One electron on the bare nuclei of C₄H₈ (SMILES C=C(C)C)

The 12 nuclei of C₄H₈ are fixed by this idealized Z-matrix, in bohr and degrees:
C1
C2 C1 2.55
C3 C2 2.85 C1 122
C4 C2 2.85 C1 122 C3 180
H5 C1 2.05 C2 122 C3 180
H6 C1 2.05 C2 122 C3 0
H7 C3 2.05 C2 110 C1 −120
H8 C3 2.05 C2 112 C1 0
H9 C3 2.05 C2 110 C1 120
H10 C4 2.05 C2 112 C1 0
H11 C4 2.05 C2 110 C1 120
H12 C4 2.05 C2 110 C1 −120
One nonrelativistic electron in ℝ³ has H = −½Δ − Σ Zᵢ/rᵢ in atomic units. We enclose the deepest levels of this ion, C₄H₈³¹⁺.

Bounds are rounded outwards (lower ones down, upper ones up). Percentages come from the printed numbers.

Near a nucleus Z, the other 11 attract by Φ + U₁ + U₂ + …, where the multipole Uₗ has the angular mean square (Mₗrˡ)²/(2l+1), so M₁ is the field. Its 1s level should be near e = −Z²/2 − Φ. Distances are shown rounded, but all sums use them unrounded.
C1: Φ = 6/2.55 + 2×6/4.73 + 2×1/2.05 + 4×1/6.05 + 2×1/4.98 ≈ 6.931, so e ≈ −24.931. The fields, 0.92 from C2, 0.27 from C3, 0.27 from C4, 0.24 from H5 and 7 more, combine to M₁ = 1.27; M₂ = 0.461 and M₃ = 0.209.
C2: Φ = 6/2.55 + 2×6/2.85 + 2×1/4.03 + 4×1/4.04 + 2×1/4.09 ≈ 8.539, so e ≈ −26.539. The fields, 0.92 from C1, 0.74 from C3, 0.74 from C4, 0.062 from H5 and 7 more, combine to M₁ = 0.078; M₂ = 0.497 and M₃ = 0.265.
C3 and C4: Φ = 6/4.73 + 6/2.85 + 6/4.83 + 1/6.61 + 1/5.19 + 3×1/2.05 + 1/6.60 + 2×1/5.33 ≈ 6.950, so e ≈ −24.950. The fields at C3, 0.74 from C2, 0.27 from C1, 0.26 from C4, 0.24 from H7 and 7 more, combine to M₁ = 1.06; M₂ = 0.231 and M₃ = 0.202.

Cutting space into disjoint balls and their exterior, with Neumann conditions, lowers every level. For a nucleus alone in a ball of radius d, the slopes of hydrogen's regular s and p solutions at Zd give floors, in units of Z²: C (d = 0.9) has its first two levels above −0.504×36 and −0.183×36; H (d = 0.6) has no level under −2.557. In C2's ball the others attract by at most Σ Z/(distance − 0.9) ≈ 6/1.65 + 2×6/1.95 + 2×1/3.13 + 4×1/3.14 + 2×1/3.19, which rounds up to 12.4. The exterior's potential is harmonic, so it is lowest on some ball's surface. For each ball, here are that attraction, the floors under its first two levels, and the floor under the potential on its surface.
ball | others | first | second | surface
C1 | 9.8 | −28.0 | −16.4 | −16.5
C2 | 12.4 | −30.6 | −19.0 | −19.1
C3, C4 | 9.9 | −28.1 | −16.5 | −16.6
H7 (the worst H) | 9.9 | −12.5 | – | −11.6
So at most 4 levels lie under ρ = −19.1, set by C2's surface, and the ground energy is at least −30.6, against −512 for the united atom.

With that count, Temple's lower bound lies about σ²/(−19.1 − e) under the energy of a trial function with variance σ². A plain 1s has σ² ≈ M₁²/Z² + 9M₂²/2Z⁴ + 45M₃²/Z⁶. The factor 1 + Σ Uₗ(1/(lZ²) + r/((l+1)Z)), over l ≤ L, cancels those multipoles and gains about 9M₁²/4Z⁴ + 15M₂²/2Z⁶ + 525M₃²/8Z⁸.
C1: σ² ≈ 1.27²/36 + 0.461²/288 + 0.209²/1037 ≈ 0.046, and with every remainder bounded it is at most 0.047, costing 0.047/5.83 = 0.0081. Polarizing gains 0.0028 + 3.4×10⁻⁵ + 1.7×10⁻⁶, and leaves σ² ≤ 0.0012, 0.00016, 9.4×10⁻⁵ for L = 1, 2, 3.
C2: σ² ≈ 0.078²/36 + 0.497²/288 + 0.265²/1037 ≈ 0.0011, and with every remainder bounded it is at most 0.0012, costing 0.0012/7.44 = 0.00016. Polarizing gains 1.1×10⁻⁵ + 4.0×10⁻⁵ + 2.7×10⁻⁶, and leaves σ² ≤ 0.00096, 8.1×10⁻⁵, 4.2×10⁻⁶ for L = 1, 2, 3.
C3 and C4: σ² ≈ 1.06²/36 + 0.231²/288 + 0.202²/1037 ≈ 0.031, and with every remainder bounded it is at most 0.032, costing 0.032/5.85 = 0.0055. Polarizing gains 0.0020 + 8.6×10⁻⁶ + 1.6×10⁻⁶, and leaves σ² ≤ 0.00040, 0.00011, 4.9×10⁻⁵ for L = 1, 2, 3.

Lehmann's method treats the 4 functions together: if (H−λ)(H−ρ) is negative on the span of m of them, m levels lie between λ and ρ. Terms between sites are bounded by Cauchy–Schwarz. This and Ritz's upper bounds take 0.4 s of interval arithmetic. The table has each level's enclosure without polarization, its widths before rounding as L grows, and the best enclosure.
level | near | L=0 | widths at L=1, 2, 3 | best | width/Φ
1 | C2 | [−26.53931, −26.53915] | 0.0001, 1×10⁻⁵, 8×10⁻⁷ | [−26.5392095, −26.5392086] | 1×10⁻⁵%
2 | C3/C4 | [−24.9558, −24.9503] | 7×10⁻⁵, 2×10⁻⁵, 1×10⁻⁵ | [−24.952341, −24.952330] | 0.0002%
3 | C3/C4 | [−24.9558, −24.9503] | 7×10⁻⁵, 2×10⁻⁵, 1×10⁻⁵ | [−24.95234, −24.95232] | 0.0003%
4 | C1 | [−24.9393, −24.9313] | 0.0002, 3×10⁻⁵, 2×10⁻⁵ | [−24.93424, −24.93422] | 0.0003%

C3 and C4, 4.83 apart, have an element of H − e of at most 2×10⁻⁶ between their functions. Levels 2 and 3 aren't resolved, and differ by at most 2.1×10⁻⁵. The C levels spread over at least 1.60, from C2 up to C1. To more digits C1's e is in [−24.9313489, −24.9313488], so level 4 lies between 0.00287 and 0.00290 below it. The balls' −30.6 was 15% too low.